Building the Kantorovich potential of three electrons on 7 sites of a square lattice

A finite lattice model has three electrons, at most one per site. The sites are A (0,0), B (0,1), C (1,1), D (0,2), E (1,2), F (0,3), G (1,3):

  A
  B C
  D E
  F G

The gate-screened pair energy 100(1/r − 1/√(r² + 16)) is rounded to w = 76, 47, 28, 23, 13, 12 at squared distances r² = 1, 2, 4, 5, 9, 10. The mean occupations are ρ = A 0.6, B 0.4, C 0.2, D 0.4, E 0.6, F 0.4, G 0.4. A plan is a mixture of configurations (lists of occupied sites) with these means, and V is the least mean repulsion of any plan. No quantum state with these occupations has less.

The pair energies are
   B  C  D  E  F  G
A 76 47 28 23 13 12
B    76 76 47 28 23
C       47 76 23 28
D          76 76 47
E             47 76
F                76

Given any potential u on the sites, call a configuration's repulsion minus its sum of u its net energy. If c is the lowest of the 35 net energies, averaging gives V ≥ c + Σ u_i ρ_i. Start from the Hartree potential Σ_{j≠i} w_ij ρ_j, rounded: u = A 75, B 140, C 143, D 151, E 127, F 113, G 117. The lowest is CDG, with c = 122 − 143 − 151 − 117 = −289, so V ≥ −289 + 358.2 = 69.2.

If every lowest configuration has at most k electrons in a set S, but ρ(S) > k, raising u on S by δ gains δ(ρ(S) − k), until a fuller configuration ties. Each step scans many sets for an S with a large gain. It lists the configurations that are lowest, then one that ties with them soonest and its present net energy.
1. S = ADEF has ρ = 2 but gets 1 from CDG. CDF has 2 there, at 146 − 143 − 151 − 113 = −261, so δ = 28. Now u = (103, 140, 143, 179, 155, 141, 117), c = −317, V ≥ 97.2.
2. S = ABCEG has ρ = 2.2 but gets at most 2 from CDF, CDG. ACG has 3 there, at 87 − 103 − 143 − 117 = −276, so δ = 41. Now u = (144, 181, 184, 179, 196, 141, 158), c = −399, V ≥ 105.4.
3. S = ABD has ρ = 1.4 but gets 1 from ACG, CDG. ADG has 2 there, at 87 − 144 − 179 − 158 = −394, so δ = 5. Now u = (149, 186, 184, 184, 196, 141, 158), c = −404, V ≥ 107.4.
4. S = B has ρ = 0.4 but gets none from ACG, ADG, CDG. BCG has 1 there, at 127 − 186 − 184 − 158 = −401, so δ = 3. Now u = (149, 189, 184, 184, 196, 141, 158), c = −404, V ≥ 108.6.
5. S = ABCDE has ρ = 2.2 but gets 2 from ACG, ADG, BCG, BEF, CDG. ADE has 3 there, at 127 − 149 − 184 − 196 = −402, so δ = 2. Now u = (151, 191, 186, 186, 198, 141, 158), c = −408, V ≥ 109.

The lowest configurations can now be mixed into ρ, and such a plan attains the bound:
probability | configuration | repulsion | sum of u
0.4 | BEF | 47 + 28 + 47 = 122 | 530
0.2 | ACG | 47 + 12 + 28 = 87 | 495
0.2 | ADE | 28 + 23 + 76 = 127 | 535
0.2 | ADG | 28 + 12 + 47 = 87 | 495
Hence V = 0.4·122 + 0.2·87 + 0.2·127 + 0.2·87 = 109, which is 70.12 below the mean field, Σ_{i<j} w_ij ρ_i ρ_j = 179.12. Relative to that 70.12, the gap was 57% initially, 17% after step 1, 2.3% after step 3 and 0.57% after step 4.

Since c doesn't depend on ρ, the same u is a tangent bound for every other density:
charge moved | tangent bound | exact | an optimal plan
0.2 from E to A | 109 − 0.2·47 = 99.6 | 105 | 0.2 ABG + 0.2 ACD + 0.2 ADG + 0.2 AEF + 0.2 BEF
0.2 from F to G | 109 + 0.2·17 = 112.4 | 113.8 | 0.2 ACG + 0.2 ADE + 0.2 ADG + 0.2 BEF + 0.2 BEG
0.4 from D to C | 109 + 0.4·0 = 109 | 112.8 | 0.4 ACG + 0.4 BEF + 0.2 ACE
0.4 from G to B | 109 + 0.4·33 = 122.2 | 138.4 | 0.4 BEF + 0.2 ABD + 0.2 ABE + 0.2 ACD